Ising model on the honeycomb bilayer, with J₁, J₁′, J₂, Y and h

The infinite honeycomb bilayer consists of the integer points (x, y, z) with z = 0 or 1 and x − y not divisible by 3, with metric R² = x² + xy + y² + z². Each site has a spin σ = ±1, and H = Σ J σᵢσⱼ + Σ Y σᵢσⱼσₖσₗ − Σ h σᵢ, counting each pair once, with couplings labelled by symmetry class. Y acts on every image of the square (1,0,0), (0,1,0), (1,0,1), (0,1,1) (3/4 per site).

class | R² | example | pairs per site
1 | 1 | (1,0,0) to (0,1,0), Δz = 0 | 3/2
1′ | 1 | (1,0,0) to (1,0,1), Δz = ±1 | 1/2
2 | 2 | (0,1,0) to (1,0,1) | 3/2

Bound the ground-state energy per site, E₀, for (J₁, J₁′, J₂, Y, h) = (3, 2, 2, 1, 13), (3, 1, −2, 1, 9) and (3, 2, 1, −1, 15).

With spatial averages M = ⟨σ⟩, C = ⟨σᵢσⱼ⟩ and U = ⟨σᵢσⱼσₖσₗ⟩, the energy per site is E = (3/2)J₁C₁ + (1/2)J₁′C₁′ + (3/2)J₂C₂ + (3/4)YU − hM. An inequality that holds in every state of a small cluster can be averaged over all the cluster's symmetry images. That makes it a linear constraint on these moments in any configuration, periodic or not. Below, a, b, c, … are the values on a cluster's sites, in order, and brackets give the classes of their pairs. Each step adds a constraint that the last optimum violates, and minimizes E again. The steps were picked from a wider search, with the final certificate known.

For (3, 2, 2, 1, 13), E = −13M + (9/2)C₁ + C₁′ + 3C₂ + (3/4)U. Term by term, E ≥ −89/4 at the moments (M, C₁, C₁′, C₂, U) = (1, −1, −1, −1, −1).
On the pair a (1,0,0), b (0,1,0) [in class 1], L₁ = ⟨(1−a)(1−b)⟩ = 1 − 2M + C₁ ≥ 0. It was −2 at the last optimum; now linear programming gives E ≥ −53/4 at (1, 1, −1, −1, −1).
On (0,1,0), (1,0,1) [in class 2], L₂ = ⟨(1−a)(1−b)⟩ = 1 − 2M + C₂ ≥ 0. It was −2; now E ≥ −37/4 at (0, −1, −1, −1, −1).
On the right triangle a (1,0,0), b (0,1,0), c (1,0,1) [ab in class 1; ac in 1′; bc in 2], ⟨(a+b+c)²⟩ = 3 + 2C₁ + 2C₁′ + 2C₂ ≥ 1, as the sum is odd, so L₃ = 1 + C₁ + C₁′ + C₂ ≥ 0. It was −2; now E ≥ −33/4 at (1/2, 0, −1, 0, −1).
On (1,0,0), (1,0,1) [in class 1′], L₄ = ⟨(1−a)(1−b)⟩ = 1 − 2M + C₁′ ≥ 0. It was −1; now E ≥ −95/12 at (1/3, −1/3, −1/3, −1/3, −1).
On the square a (1,0,0), b (0,1,0), c (1,0,1), d (0,1,1) [ab, cd in 1; ac, bd in 1′; ad, bc in 2], ⟨(a+b+c+d−1)²⟩ = 5 − 8M + 4C₁ + 4C₁′ + 4C₂ ≥ 1, so L₅ = 1 − 2M + C₁ + C₁′ + C₂ ≥ 0. It was −2/3; now E ≥ −29/4 at (1/2, 0, 0, 0, −1).
The certificate is E + 29/4 = (7/2)L₁ + 2L₂ + L₅ + (3/4)(1 + U), in which no term is negative. From above, a search of periodic cells suggests σ = −1 only where x − y + z ≡ 1 mod 3 (4-site cell). Per cell 3 of 6, 1 of 2 and 3 of 6 pairs are antiparallel, which matches the optimum, so E₀ = −29/4.
Relative to the ordering energy (a uniformly random configuration’s energy minus this one’s), 29/4, the gap went 207%, 83%, 28%, 14%, 9.2%, 0, and dropping one constraint reopens it to 97% (L₁), 55% (L₂) or 9.2% (L₅). For general couplings the multipliers are (3J₁ − J₁′ − 3J₂ + h)/4 on L₁, (3J₂ + h − 3J₁ − J₁′)/4 on L₂, (J₁′ + h − 3J₁ − 3J₂)/4 on L₄, (3J₁ + J₁′ + 3J₂ − h)/4 on L₅ and 3Y/4 on (1 + U). Varying h alone, the proof holds for 13 ≤ h ≤ 17.

For (3, 1, −2, 1, 9), E = −9M + (9/2)C₁ + (1/2)C₁′ − 3C₂ + (3/4)U. With L₁ to L₅, E ≥ −35/4 at (0, −1, −1, 1, −1).
On the square a (1,0,0), b (0,1,0), c (1,0,1), d (0,1,1) [ab, cd in 1; ac, bd in 1′; ad, bc in 2; abcd in U], ⟨(1−a)(1+b)(1−c)(1+d) + (1+a)(1−b)(1+c)(1−d)⟩ = 2 − 4C₁ + 4C₁′ − 4C₂ + 2U, so L₆ = 1 − 2C₁ + 2C₁′ − 2C₂ + U ≥ 0. It was −2; now E ≥ −33/4 at (0, −1, 0, 1, −1).
On the sites of L₃, (a+b−c)² ≥ 1 gives L₇ = 1 + C₁ − C₁′ − C₂ ≥ 0. It was −1; now E ≥ −29/4 at (0, −1, −1, 1, 1).
The certificate is E + 29/4 = (9/2)L₁ + (3/4)L₆ + L₇ + (1/2)(1 + C₁) + (1/2)(1 − C₂). Take σ = −1 only where x − y + z ≡ 0, 1 mod 3 (4-site cell). Per cell 6 of 6, 2 of 2 and 0 of 6 pairs are antiparallel, which matches the optimum, so E₀ = −29/4.
Relative to the ordering energy, 29/4, the gap went 21%, 14%, 0, and dropping one constraint reopens it to 25% (L₁), 21% (L₆) or 14% (L₇). For general couplings the multipliers are h/2 on L₁, 3Y/4 on L₆, (3Y − J₁′)/2 on L₇, (3J₁ + J₁′ − h)/2 on (1 + C₁) and (J₁′ − 3J₂ − 6Y)/2 on (1 − C₂). Varying Y alone, the proof holds for 1/3 ≤ Y ≤ 7/6.

For (3, 2, 1, −1, 15), E = −15M + (9/2)C₁ + C₁′ + (3/2)C₂ − (3/4)U. With L₁ to L₇, E ≥ −35/4 at (1, 1, 1, 1, 1).
The certificate is E + 35/4 = (9/2)L₁ + (3/2)L₂ + L₄ + (1 − M) + (3/4)(1 − U). Take σ = +1 everywhere. Per cell 0 of 6, 0 of 2 and 0 of 6 pairs are antiparallel, which matches the optimum, so E₀ = −35/4.
Relative to the ordering energy, 35/4, dropping one constraint reopens the gap to 30% (L₁), 34% (L₂) or 3.8% (L₄). As C₁ = 1 + L₁ − 2(1 − M), and C₁ ≤ 1 always, any configuration within ε of E₀ has 1 − 2ε ≤ C₁ ≤ 1.

The searches whose results were kept took 0.6 s.